Stretching zero-point energy of cyclopropylarsine

Consider the 7 bonds to hydrogen of cyclopropylarsine (SMILES [AsH2]C1CC1), with the dihedral H–C–As–(lone pair) near 180°, leaving out all other motion: 1 is C–H (1.094 Å, a = 1.96 Å⁻¹); 2 and 3 are C–H (1.094 Å, a = 1.93 Å⁻¹); 4 and 5 are C–H (1.095 Å, a = 1.94 Å⁻¹); 6 and 7 are As–H (1.533 Å, a = 1.54 Å⁻¹). With Δrᵢ a bond's extension and aᵢ its Morse parameter, let xᵢ = aᵢΔrᵢ ∈ ℝ, pᵢ = −i∂/∂xᵢ and yᵢ = 1 − exp(−xᵢ). Wilson's kinetic matrix and B3LYP/def2-SVP force constants, rounded and without couplings under 0.4%, give symmetric matrices g and f. In cm⁻¹, H = p·gp + y·fy, with

p·gp = 69.7p₁² + 67.5(p₂² + p₃²) + 68.2(p₄² + p₅²) + 40.2(p₆² + p₇²) − 4.2(p₂p₄ + p₃p₅),
y·fy = 35900y₁² + 37300(y₂² + y₃²) + 36600(y₄² + y₅²) + 29200(y₆² + y₇²).

Bound its lowest eigenvalue E. All claims are about this model, not about experiment.

Bounds, including any figure marked "at least", are rounded outwards (lower ones down, upper ones up); within lower bounds, ε and d·η/2 are rounded up, and the bonds' energies down. The percentages below come from the printed numbers.

Uncoupled, each bond would be a Morse oscillator with energy √(gᵢᵢfᵢᵢ) − gᵢᵢ/4, in all 1564.4189 + 2·1569.8669 + 2·1562.8614 + 2·1073.3890 = 9976.6535. Since |2gᵢⱼpᵢpⱼ| ≤ ε(gᵢᵢpᵢ² + gⱼⱼpⱼ²) for ε = |gᵢⱼ|/√(gᵢᵢgⱼⱼ), and likewise for f, paying for the cross terms leaves the shares (1, 0.969, 0.969, 0.969, 0.969, 1, 1) of the gᵢᵢ and (1, 1, 1, 1, 1, 1, 1) of the fᵢᵢ. So E ≥ 1564.41 + 2·1545.6 + 2·1538.7 + 2·1073.38 = 9879.77, and with one quantum in bond 6 the next level is at least 11966.25.

Completing a square with any vector field F(x) gives p·gp ≥ div F − F·g⁻¹F. Take F = N(y − η) for a matrix N with diagonal d, so that div F = Σdᵢ(1 − yᵢ), and put η = f⁻¹d/2. What remains is a quadratic form, and

E ≥ tr N − d·η/2 whenever f − Nᵀg⁻¹N ⪰ 0.

For N = diag(1581.8, 1562, 1562, 1555.2, 1555.2, 1083.4, 1083.4) that matrix has the pivots 1.99, 1120, 1120, 2.95, 2.95, 2.10, 2.10, and E ≥ 9983 − 103.27. The choice N = √(gf) makes the matrix vanish. Its trace is half the sum of the harmonic frequencies 2166.9, 2166.9, 3116.8, 3116.8, 3163.7, 3215.8, 3215.8, which before their rounding is at least 10081.2698. It has d = (1581.84, 1586.55, 1586.55, 1579.72, 1579.72, 1083.44, 1083.44) and η = (0.0220, 0.0213, 0.0213, 0.0216, 0.0216, 0.0186, 0.0186), whose unrounded values give d·η/2 ≤ 105.3588.

From above, take the product of exp(−bᵢ(1 − mᵢ)xᵢ + bᵢyᵢ), with b = (22.7, 23.51, 23.51, 23.17, 23.17, 26.95, 26.95) and means ⟨y⟩ = m = (0.022, 0.0213, 0.0213, 0.0216, 0.0216, 0.0186, 0.0186). Its energy is 4936.115 (kinetic) + 4934.962 (variances) + 105.577 (m·fm). Ritz's method multiplies it by polynomials in y. Each distance below is to the best opposite bound, 9975.916545 or 9975.916546, relative to the anharmonic correction 105.3588.

method | bound | distance | time
N diagonal | ≥ 9879.73 | 91% | 20 ms
N on bonds that meet (13 entries) | ≥ 9975.9110 | 0.0053% | 30 ms
N full (49 entries) | ≥ 9975.9110 | 0.0053% | 10 ms
degree 0 (1 function) | ≤ 9976.66 | 0.71% | 30 ms
degree 2 (36 functions) | ≤ 9975.928 | 0.011% | 40 ms
degree 4 (330 functions) | ≤ 9975.916555 | 9.5×10⁻⁶% | 50 ms
degree 6 (1716 functions) | ≤ 9975.916546 | 9.5×10⁻⁷% | 80 ms

Temple's inequality, with the variance 0.0007179 at degree 6 and the next level's bound 11966.25, gives E ≥ 9975.916545. That beats the full N. So 9975.916545 ≤ E ≤ 9975.916546 for cyclopropylarsine, and the uncoupled value is too high by at least 0.73.

Forcing some entries of N to zero, and maximizing its trace again, shows what the 5 kinds of pair with the largest |NᵢⱼNⱼᵢ| are worth; the loss is the fall in the lower bound. Couplings are relative to the geometric mean of the diagonal, and the correlation of the y's is the Ritz state's.

pairs | bonds | in g | in f | correlation | loss
(2,4) (3,5) | C–H, C–H | −0.031 | 0 | −0.015 | 96
(1,2) (1,3) | C–H, C–H | 0 | 0 | 0.000 | <0.3
(1,4) (1,5) | C–H, C–H | 0 | 0 | 0.000 | <0.3
(1,6) (1,7) | C–H, As–H | 0 | 0 | 0.000 | <0.3
(2,3) | C–H, C–H | 0 | 0 | 0.000 | <0.3

For other masses, recalculate the full N, and the Ritz value at degree 6 with b and m adapted to the new g. A deuteron on bond 1 makes g₁₁ = 37.6 and 9563.9184 ≤ E ≤ 9563.9239. A deuteron on bond 2 makes g₂₂ = 36.37 and 9561.4694 ≤ E ≤ 9561.4759. A deuteron on bond 4 makes g₄₄ = 36.75 and 9563.4112 ≤ E ≤ 9563.4176. A deuteron on bond 6 makes g₆₆ = 20.38 and 9668.8517 ≤ E ≤ 9668.8573. In this model deuterium therefore prefers bond 2 (C–H), by at least 1.9 cm⁻¹.

Gaps and ratios use the printed bounds unless stated. Intermediate decimals and uncertified values are each rounded from full precision. The final lower bound is from Temple's inequality.